Cutting planes from counting electrons and coupling spins: 6 electrons in 6 orbitals of the triplet BC=[Si] with its H4–B–C–Si dihedral at 90°

The triplet CH₃BSi (SMILES BC=[Si]), turned about its B–C bond so that the dihedral H4–B–C–Si is 90° (from 5°). Bond lengths in Å: B–C 1.48; C–Si 1.87. We keep 6 electrons in 6 localized ROHF/6-31G* orbitals of the triplet, and freeze the other 22. Filled in the mean field: 1 = σ(B–C), 2 = s(Si). Half filled: 3 = π(C–Si), 4 = p(Si). Empty: 5 = π*(C–Si), 6 = σ*(B–C).

H = Σ h_pq E_pq + ½ Σ (pq|rs)(E_pq E_rs − δ_qr E_ps), where E_pq = a_p†a_q + b_p†b_q, and a and b annihilate up and down electrons. Our bounds are for this finite model, defined by these rounded integrals, with h_pq = h_qp, (pq|rs) = (qp|rs) = (rs|pq) and all others zero. Repulsion integrals under 4 were replaced by their mean field. All energies are in millihartree.
h11 = −2445, h22 = −1812, h33 = −1893, h44 = −1566, h55 = −1609, h66 = −1299, h12 = 10, h13 = 7, h14 = −19, h15 = −13, h16 = 190, h23 = −1, h24 = 16, h26 = −1, h34 = −1, h35 = −89, h36 = −7, h46 = −1, h56 = −11
(11|11) = 698, (11|22) = 189, (11|33) = 430, (11|44) = 215, (11|55) = 269, (11|66) = 599, (22|22) = 429, (22|33) = 230, (22|44) = 353, (22|55) = 346, (22|66) = 180, (33|33) = 437, (33|44) = 244, (33|55) = 303, (33|66) = 397, (44|44) = 347, (44|55) = 306, (44|66) = 204, (55|55) = 349, (55|66) = 252, (66|66) = 565
(13|13) = 36, (14|14) = 6, (15|15) = 12, (16|16) = 123, (23|23) = 9, (24|24) = 72, (25|25) = 67, (34|34) = 4, (35|35) = 67, (36|36) = 16, (45|45) = 17, (56|56) = 7
(11|12) = −6, (11|14) = 42, (11|15) = 10, (11|16) = −62, (11|24) = −7, (11|26) = 7, (11|35) = 110, (11|36) = 6, (11|46) = 8, (22|14) = −13, (22|16) = −18, (22|26) = −8, (22|35) = −54, (22|46) = −9, (33|12) = −5, (33|13) = −7, (33|14) = 10, (33|16) = −83, (33|35) = 83, (44|14) = −12, (44|16) = −19, (44|26) = −5, (44|35) = −33, (44|46) = −7, (55|14) = −5, (55|16) = −43, (55|26) = −4, (55|35) = −17, (55|46) = −5, (66|12) = −4, (66|14) = 34, (66|15) = 8, (66|16) = −38, (66|24) = −5, (66|26) = 6, (66|35) = 99, (66|36) = 5, (66|46) = 9
(12|24) = −4, (13|15) = 20, (13|16) = 4, (13|25) = −6, (13|35) = −6, (13|36) = −18, (13|56) = −13, (14|35) = 11, (15|36) = −11, (15|56) = −7, (16|35) = −35, (16|46) = 11, (23|25) = −23, (24|26) = −4, (34|45) = −7, (36|56) = 10

How far can a lower bound on the energy E of the lowest triplet be raised by linear inequalities that can be derived by hand, with no new matrix conditions? The variational 2-RDM (two-electron reduced density matrix) lower bound, or bootstrap, is a semidefinite program. Its unknowns are the one- and two-body moments (expectation values), and it minimizes ⟨H⟩ under conditions that the true state meets. The moments that it finds, the minimizer, need not be those of any state. They can be taken real, and averaged over spin rotations. For an open shell, averaging over rotations makes the program smaller but the bound weaker. We start with the sum rules ⟨N⟩ = 6, ⟨E_pq N⟩ = 6⟨E_pq⟩ and ⟨S²⟩ = 2, and with ⟨O†O⟩ ≥ 0 for every O that removes two electrons (the P condition), adds two (Q) or moves one (G). At each step we try several further conditions, and keep the cheapest that gains at least two thirds as much as the best.

For orbital 1, say, n1 = E11, m1 = 2 − n1, q1 = n1 − 1, S1 is its spin, and z1, s1 and d1 project on zero, single and double occupation. A configuration lists the number of electrons in each orbital. The upper bound comes from a trial state, here the lowest triplet eigenvector, at −7535.706. Its main configurations, with their weights rounded down, are 221100 97.9%, 201120 1.1%, 021102 0.34%, 202110 0.28%, 120111 0.10%, 121101 0.06%. Numbers are computed in floating point unless they are called proved. Proved bounds are rounded outwards. Unproved energies and gains can be off by 1 in their last digit, as we round them so that they add up. Working uses the printed numbers, an expectation value given without working uses the unrounded moments, and a 0 may be a small number rounded.

Step 1. P, Q and G give −7544.486, which leaves a gap of 8.780. We show a few of the moments, rounded, in units of 10⁻⁴. We mostly pick ones that differ a lot from the trial state's, or that a test below depends on.
moment | meaning | trial state | minimizer
q4 | excess electrons in p(Si) | 1 | −529
s4 | p(Si) singly occupied | 9998 | 9463
z2 | s(Si) empty | 148 | 344
m2n5 | holes in s(Si) times electrons in π*(C–Si) | 536 | 1322
S2·S4 | spin correlation of s(Si) and p(Si) | 0 | 140
S4·S5 | spin correlation of p(Si) and π*(C–Si) | 10 | 182
E53 | an electron from π(C–Si) to π*(C–Si) | 12 | −425
Against the trial state, the minimizer changes the terms of H that move no electrons by +19.52. Among the others, it saves most on moving an electron from π(C–Si) to π*(C–Si) (−8.33), then a pair from s(Si) to π*(C–Si) (−6.61), then a pair from π(C–Si) to π*(C–Si) (−2.76).

To find the numbered tests, we scan thousands of simple inequalities at the minimizer, and pick a few that it breaks, favouring short ones with a large estimated gain.

(1) W = S1·S2 − 3 S2·S4 vanishes unless s(Si) has an unpaired electron. If only orbital 1 has one too, W ≥ −¾, and if only 4 has, W ≥ −¾. If both have, W is −½ in the quartet and ½ ± ½√13 in the doublets. So, rounding down, W ≥ −(11/8) s2.
⟨(11/8) s2 + S1·S2 − 3 S2·S4⟩ = (11/8)(32) + 2 − 3(140) = −374, which is impossible. The trial state gives 2.6.

(2) An odd number of electrons in s(Si), p(Si) and π*(C–Si) leaves a net spin. With Y = m2 − q4 − n5 and T = S2 − S4 + S5, Y + 2Tz is odd, so its square is at least 1, and averaging over rotations gives 3Y² + 4T² ≥ 3.
⟨Y²⟩ = ⟨1 + m2 + n5 + 2 z2 − s4 + 2 d5 − 2 m2q4 − 2 m2n5 + 2 q4n5⟩ = 10000 + 721 + 820 + 2(344) − 9463 + 2(352) − 2(159) − 2(1322) + 2(−14) = 480
⟨T²⟩ = ⟨¾ s2 + ¾ s4 + ¾ s5 − 2 S2·S4 + 2 S2·S5 − 2 S4·S5⟩ = ¾(32) + ¾(9463) + ¾(117) − 2(140) + 2(24) − 2(182) = 6613
⟨3Y² + 4T² − 3⟩ = 3(480) + 4(6613) − 30000 = −2108, which is impossible. The trial state gives 200.

(3) The spin of p(Si) can couple to π*(C–Si) only while that holds one electron, and S4·S5 is −¾ in a singlet and ¼ in a triplet. So S4·S5 ≤ ¼ s5.
⟨¼ s5 − S4·S5⟩ = ¼(117) − 182 ≈ −153, which is impossible. The trial state gives 1.2.

A triangle inequality says that the probabilities of an occupation pattern on three spin orbitals and of its opposite have a nonnegative sum.
A condition's cost is its number of Lagrange multipliers: one for an equation or inequality, and r(r + 1)/2 for each spin block with r rows, which makes 2034 for P, Q and G. Its gain is the rise in the bound when we add it and solve again.
condition | cost | gain
(1) alone | 1 | 0.997
(2) alone | 1 | 0.925
(3) alone | 1 | 0.996
(1), (2) and (3) | 3 | 1.823
(3) for every choice of orbitals | 30 | 3.155
(2) for every choice of orbitals | 60 | 1.410
(1) for every choice of orbitals | 120 | 1.677
all triangle inequalities | 440 | 2.382
We keep (3) for every choice of orbitals, and the gap falls to 5.625.

Step 2.
moment | meaning | trial state | minimizer
q4 | excess electrons in p(Si) | 1 | −211
s4 | p(Si) singly occupied | 9998 | 9784
m2q3 | holes in s(Si) times excess electrons in π(C–Si) | 59 | −206
m2q4 | holes in s(Si) times excess electrons in p(Si) | 1 | 284
E53 | an electron from π(C–Si) to π*(C–Si) | 12 | −293

(4) An odd number of electrons in s(Si) leaves a net spin. With Y = m2 − 2 q4 − 1 and T = S2 − 2 S6, Y + 2Tz is odd, so 3Y² + 4T² ≥ 3.
⟨Y²⟩ = ⟨5 − m2 + 4 q4 + 2 z2 − 4 s4 − 4 m2q4⟩ = 50000 − 527 + 4(−211) + 2(202) − 4(9784) − 4(284) = 8761
⟨T²⟩ = ⟨¾ s2 + 3 s6 − 4 S2·S6⟩ = ¾(124) + 3(18) − 4(5) = 127
⟨3Y² + 4T² − 3⟩ = 3(8761) + 4(127) − 30000 = −3209, which is impossible. The trial state gives 237.

(5) While p(Si) holds one electron, the other orbitals have spin ½ or 3/2, to make 1 in all. Then S4·S = ½(S² + S4² − (S − S4)²) is 1 or −½. So S4·S ≤ s4.
⟨S4·S⟩ = ⟨¾ s4 + S1·S4 + S2·S4 + S3·S4 + S4·S5 + S4·S6⟩ = ¾(9784) + 1 + 31 + 2432 + 46 + 5 = 9853
⟨s4 − S4·S⟩ = 9784 − 9853 = −69, which is impossible. The trial state gives 0.

(6) An orbital that is empty or doubly occupied acts as a spin ½ (Anderson's pseudospin), which adding a pair flips. W = ¼[(n2 − 1)(n3 − 1) + (E23² + E32²)] is a product of the pseudospins of s(Si) and π(C–Si). It is ¼ or −¾ if neither is singly occupied, and otherwise 0. So W ≤ ¼(1 − s3).
⟨¼(1 − s3) − W⟩ = ⟨¼ − ¼ q3 − ¼ s3 + ¼ m2q3 − ½ E32²⟩ = 2500 − ¼(207) − ¼(9787) + ¼(−206) − ½(34) = −67, which is impossible. The trial state gives 24.7. Mixing in 67/91.7 ≈ 73% of the trial state would repair it, so alone it can close at most that much of the gap.

condition | cost | gain
(4) alone | 1 | 0.809
(5) alone | 1 | 0.226
(6) alone | 1 | 0.379
(5) for every choice of orbitals | 6 | 0.459
(6) for every choice of orbitals | 30 | 0.509
(4) for every choice of orbitals | 120 | 0.916
(1) for every choice of orbitals | 120 | 0.014
all triangle inequalities | 440 | 1.081
The last addition has cut the gain of (1) for every choice of orbitals from 1.677 to 0.014. We keep (4) alone, and the gap falls to 4.816.

Step 3.
moment | meaning | trial state | minimizer
q4 | excess electrons in p(Si) | 1 | −114
s4 | p(Si) singly occupied | 9998 | 9876
z1 | σ(B–C) empty | 38 | 66
m1n6 | holes in σ(B–C) times electrons in σ*(B–C) | 158 | 245
E61² | a pair from σ(B–C) to σ*(B–C) | −1179 | −1346

(7) An odd number of electrons in s(Si) leaves a net spin. With Y = m2 − 2 q4 − 1 and T = 2 S1 − S2, Y + 2Tz is odd, so 3Y² + 4T² ≥ 3.
⟨Y²⟩ = ⟨5 − m2 + 4 q4 + 2 z2 − 4 s4 − 4 m2q4⟩ = 50000 − 403 + 4(−114) + 2(173) − 4(9876) − 4(59) = 9747
⟨T²⟩ = ⟨3 s1 + ¾ s2 − 4 S1·S2⟩ = 3(13) + ¾(57) − 4(3) ≈ 70
⟨3Y² + 4T² − 3⟩ = 3(9747) + 4(70) − 30000 = −479, which is impossible. The trial state gives 278. So alone it can close at most 479/757 ≈ 63% of the gap.

(8) X = m1 − n6, or 2 less the electrons in σ(B–C) and σ*(B–C), takes integer values, so X² ≥ X.
⟨X⟩ = ⟨m1 − n6⟩ = 146 − 124 = 22
⟨X²⟩ = ⟨m1 + n6 + 2 z1 + 2 d6 − 2 m1n6⟩ = 146 + 124 + 2(66) + 2(50) − 2(245) = 12
⟨½X(X − 1)⟩ = ½(12) − ½(22) = −5, which is impossible. The trial state gives 4. So alone it can close at most 5/9 ≈ 56% of the gap.

(9) The spin of π(C–Si) can couple to σ(B–C) only while that holds one electron. So S1·S3 ≥ −¾ s1.
⟨¾ s1 + S1·S3⟩ = ¾(13) + (−21) = −11.25, which is impossible. The trial state gives 12.5. So alone it can close at most 11.25/23.75 ≈ 47% of the gap.

condition | cost | gain
(7) alone | 1 | 0.078
(8) alone | 1 | 0.063
(9) alone | 1 | 0.032
(7), (8) and (9) | 3 | 0.173
(8) for every choice of orbitals | 15 | 0.063
(9) for every choice of orbitals | 30 | 0.032
(6) for every choice of orbitals | 30 | 0.054
(7) for every choice of orbitals | 120 | 0.107
all triangle inequalities | 440 | 0.272
We keep all triangle inequalities, and the gap falls to 4.544.

Step 4.
moment | meaning | trial state | minimizer
q4 | excess electrons in p(Si) | 1 | −100
s4 | p(Si) singly occupied | 9998 | 9883
m2n6 | holes in s(Si) times electrons in σ*(B–C) | 3 | 167
S5·S6 | spin correlation of π*(C–Si) and σ*(B–C) | −4 | 6
E61² | a pair from σ(B–C) to σ*(B–C) | −1179 | −1350
Against the trial state, the minimizer changes the terms of H that move no electrons by +6.77. Among the others, it saves most on moving a pair from σ(B–C) to σ*(B–C) (−2.11), then an electron from π(C–Si) to π*(C–Si) (−1.46), then two electrons from σ(B–C) and π(C–Si) to π*(C–Si) and σ*(B–C) (−1.45).

(10) An odd number of electrons in σ(B–C), s(Si) and σ*(B–C) leaves a net spin. With Y = m1 + m2 − 2 q4 − n6 − 1 and T = S1 − S2 + S6, Y + 2Tz is odd, so 3Y² + 4T² ≥ 3.
⟨Y²⟩ = ⟨5 − m1 − m2 + 4 q4 + 3 n6 + 2 z1 + 2 z2 − 4 s4 + 2 d6 + 2 m1m2 − 4 m1q4 − 2 m1n6 − 4 m2q4 − 2 m2n6 + 4 q4n6⟩ = 50000 − 143 − 376 + 4(−100) + 3(122) + 2(64) + 2(173) − 4(9883) + 2(50) + 2(180) − 4(17) − 2(242) − 4(17) − 2(167) + 4(7) = 9923
⟨T²⟩ = ⟨¾ s1 + ¾ s2 + ¾ s6 − 2 S1·S2 + 2 S1·S6 − 2 S2·S6⟩ = ¾(15) + ¾(29) + ¾(23) − 2(4) + 2(−1) − 2(6) = 28.25
⟨3Y² + 4T² − 3⟩ = 3(9923) + 4(28.25) − 30000 = −118, which is impossible. The trial state gives 92. So alone it can close at most 118/210 ≈ 56% of the gap.

(11) While σ*(B–C) holds one electron, the other orbitals have spin ½ or 3/2, to make 1 in all. Then S6·S = ½(S² + S6² − (S − S6)²) is 1 or −½. So S6·S ≤ s6.
⟨S6·S⟩ = ⟨¾ s6 + S1·S6 + S2·S6 + S3·S6 + S4·S6 + S5·S6⟩ = ¾(23) + (−1) + 6 + 1 + 6 + 6 ≈ 35
⟨s6 − S6·S⟩ = 23 − 35 = −12, which is impossible. The trial state gives 16.8. So alone it can close at most 12/28.8 ≈ 42% of the gap.

condition | cost | gain
(10) alone | 1 | 0.019
(11) alone | 1 | 0.042
(10) and (11) | 2 | 0.047
(7), (8) and (9) | 3 | 0.065
(11) for every choice of orbitals | 6 | 0.226
(7) for every choice of orbitals | 120 | 0.000
We keep (11) for every choice of orbitals, and the gap falls to 4.318.

One more scan finds no promising inequality that differs much from the earlier tests, so we stop.

Erdahl's T1 condition is ⟨O†O + OO†⟩ ≥ 0 for any sum O of products of three annihilators. The three-body terms cancel. T2 is like T1, but for products of a creator followed by two annihilators. T2′ extends T2 by letting each of its two squares add its own single annihilators, on any of the same orbitals, to O.
These four additions cost 477, and close 51% of the gap. Leaving out each addition in turn would lose 0.141, 0.000, 0.253 and 0.226. So (4) could now be dropped. For comparison, P, Q and G would leave 0.975 with all of T1 at a cost of 2695, or 0.452 with all of T2′ at a cost of 30201. On top of all of T2′, our inequalities would still gain 0.304, so it doesn't imply them all.

For the member of the multiplet with Sz = S, which S₊ annihilates, instead of the average over rotations, P, Q and G alone would cost 5772 and leave an energy gap of 0.797.

For the conditions that we kept, the Lagrange multipliers write H as a constant plus terms with nonnegative expectation values (a sum-of-squares certificate, too long to print). Rounding them and the trial state, checking in exact arithmetic and rounding the result outwards proves −7540.025 ≤ E ≤ −7535.706.
Evaluating the certificate in the trial state shows where the remaining gap is, rounded so as to add up: 0.852 in P, 1.218 in Q, 1.990 in G, 0.014 in (3) for every choice of orbitals, 0.186 in all triangle inequalities and 0.058 in (11) for every choice of orbitals. The other condition has under 0.001.